Ground state of 30 particles with the Yukawa repulsion exp(−2r)/r in a 3D quartic trap

30 identical classical particles move in 3 dimensions, each with the energy U = ρ⁴/4 at distance ρ from the centre. Each of the 435 pairs adds v = exp(−2r)/r, with r the straight-line distance. Enclose the lowest energy E₀ over all configurations.

Bounds are rounded outwards (lower ones down, upper ones up). Gaps come from the printed bounds.

The tangent in r² at r = 1.6 gives v ≥ 0.078976 − 0.020899r² (rounded outwards). As Σ_pairs r² ≤ 30 Σρ², each particle is left with U − 0.62697ρ² ≥ −0.3931, and E₀ ≥ 22.5.

The best of 600 numerical descents (point group Cs), with its particles grouped by ρ, and with distances and energies from the unrounded positions:
particles | ρ | nearest r | ΣU | Σv within
3 | 0.5 | 0.869 | 0.048 | 0.605
27 | 1.25 to 1.31 | 0.85 to 0.89 | 18.275 | 16.667
Pairs between rows add 5.604. The total, verified and rounded up, gives E₀ ≤ 41.20.

Let K(x, x′) = Σ_m K_m(ρ, ρ′) P_m(cos γ), with Legendre polynomials of the angle γ at the centre. If each K_m is a positive semidefinite form in a few functions of ρ, then Σ_ij K, with i = j included, is a sum of squares. Subtracting it and sharing the one-body terms among the pairs gives E₀ ≥ 435 min [v − 2K(x, x′) + W(x) + W(x′)] with W = [U − K(x, x)]/29. With functions adapted to the trial configuration above, a semidefinite program picks K at sampled positions, and the minimum is then bounded rigorously on small cells, and far out by the growth of U. Its dual, the relaxed optimum, is a pair distribution that no configuration need have. The table gives its (uncertified) particle count and mean ρ in zones cut midway between the rows above. Gaps are relative to 30a|v′(a)| = 16.5, with a = 0.871 the median nearest distance.
functions for m = 0, 1, … | relaxed optimum | lower bound | gap | seconds
3 1 1 1 | 1.36 at 0.51, 28.64 at 1.13 | 31.42 | 59% | 6.6
4 3 2 1 1 1 | 0.93 at 0.65, 29.07 at 1.19 | 38.10 | 19% | 7.0
5 3 3 2 2 1 1 1 | 1.71 at 0.35, 28.29 at 1.25 | 40.49 | 4.3% | 9.4
6 4 4 3 3 2 2 2 1 1 | 2.42 at 0.45, 27.58 at 1.27 | 41.02 | 1.1% | 11
7 5 5 4 4 3 3 2 2 2 2 1 1 | 2.4 at 0.45, 27.6 at 1.27 | 41.05 | 0.91% | 11

A harmonic costs nothing on a thin shell where its own sum vanishes. On the trial's largest row, the unrounded angles give Σ_ij P_m(cos γ) = 0.0002, 0.05, 0.06, 0.02, 0.42, 0.1, 0.73, 5.88, 133.15, 66.76, 4.05, 11.07 for m = 1 to 12. Of the best kernel's gap of 0.15 (with shares from unrounded values), 27% is the trial's Σ_ij K, led by m = 5 (8%), m = 8 (6%), m = 7 (4%) and m = 0 (3%). Passing from sampled positions to whole cells loses 14%, and the rest is pairs above the minimum.

The number n of particles with ρ < 0.875 is 3 in the trial and 2.4 in the best kernel's relaxed optimum. Once n is fixed, pairs with two, one or no particles there can have separate minima. For n = 3 a new kernel gives 3 × 0.09842 + 81 × 0.09581 + 351 × 0.09407 ≥ 41.07. One more kernel is made for n = 0 to 2 together and one for n = 4 to 30 together (40 s in all), and each n takes the best bound from any kernel, the earlier ones included:
n | E, at least
0 | 41.16
1 | 41.12
2 to 3 | 41.07
4 | 41.15
5 | 41.26
6 to 30 | 41.37
Bounds above 41.20 rule out all but n = 0 to 4 for a ground state. In all, 41.07 ≤ E₀ ≤ 41.20, a gap of 0.79% against the tangent's 113%.